Saturation field of competing exchange on the maple-leaf lattice, J = (1, −1, 0.8)

Spins 1/2 sit on the infinite maple-leaf lattice (3⁴.6). Its 2D cell has six sites (A1 to A6), and A4(0,−1) is A4 shifted by (0,−1) cells. Each cell's 15 bonds form three symmetry classes:
class 1, J₁ = 1: A1–A2, A1–A5, A2–A5, A3–A4, A3–A6, A4–A6 (making triangles)
class 2, J₂ = −1: A1–A4(0,−1), A2–A6, A3–A5(−1,0) (making dimers)
class 3, J₃ = 0.8: A1–A3(1,0), A1–A6(0,−1), A2–A3, A2–A4(0,−1), A4–A5(−1,0), A5–A6 (making hexagons)
H = Σ J Sᵢ·Sⱼ − h Σ Sᶻᵢ counts each bond once, with ħ = 1. Bound h*, the least h at which the fully polarized state is a ground state.

Bounds are rounded outwards (lower ones down, upper ones up). Gaps come from the printed bounds.

Let p₁, p₂, p₃ average the singlet projector Π = 1/4 − S·S by class, and n average ν = 1/2 − Sᶻ. A cell's energy exceeds the polarized state's by −6p₁ + 3p₂ − 4.8 p₃ + 6hn. Since 0 ≤ Πᵢⱼ ≤ νᵢ + νⱼ, and the antiferromagnetic couplings sum to 3.6 at A1, h* ≤ 3.6.

Give a magnon, or one flipped spin, the amplitudes u = −2, −4, 5, −2, 5, −4 on A1, A2, A3, A4, A5, A6, changing sign with each step along the second axis. A bond's Π is then (Δu)²/2, and by class Σ(Δu)² is 2 × 2² + 2 × 7² + 2 × 9² = 268, 16 and 2 × 6² + 2 × 7² + 2 × 9² = 332. So h* ≥ (268 − 16 + 0.8 × 332)/(2 × 90) = 647/225 > 2.875.

This optimized state lies below the polarized one for h under its entry, by interval arithmetic.
state | h* ≥
one magnon, with Bloch phases (120°, 120°) per cell | 2.935
A search for compact bound states of two, three or four magnons found none that beats one magnon.

Spread the coefficients of −6p₁ + 3p₂ − 4.8 p₃ + 6hn over a cluster to make an operator W, perhaps with added terms whose weights cancel over equivalent places. If W ≥ 0, then summing its symmetry copies shows that no state lies below the polarized one, so h* ≤ h. Here is one of 12 clusters tried with tuned weights, the best trade-off of bound and simplicity in its size range:
I, A1 with three of its five neighbours: A1, A3(1,0), A5, A2
The table has the best h at which a search by Newton's method certified each, to 0.001, with the number of free weights in brackets.
cluster | sites | equal weights | tuned weights | added pair terms | added three-site terms | gap relative to 2.935 | seconds
I | 4 | 4.104 | 2.936 (5) | 2.936 (9) | 2.936 (11) | 0.034% | 0.2

At h = 2.94, number the sites of I from 1 to 4 and share out these weights evenly:
Π, class 1, total −6: −0.59 over 1–3; −2.71 over 1–4; −2.7 over 3–4
Π, class 2, total 3: 3 over 2–3
Π, class 3, total −4.8: −4.8 over 1–2
ν, total 17.64: 7.1 over 1; 4.31 over 2; 2.17 over 3; 4.06 over 4
With 1 to 4 flipped spins, W's lowest levels are 0.0023, 0.49, 5.3, 18. Interval Cholesky factorization proves W ≥ 0.0023 outside the polarized state, where it vanishes, so h* ≤ 2.94. The table's 2.936 comes from a separate certificate at that h, with the weights tuned to seven decimals.

The best upper bound is the table's entry for I with tuned weights, whose certificate isn't printed. So 2.935 ≤ h* ≤ 2.936. The two sides are only 0.001 apart.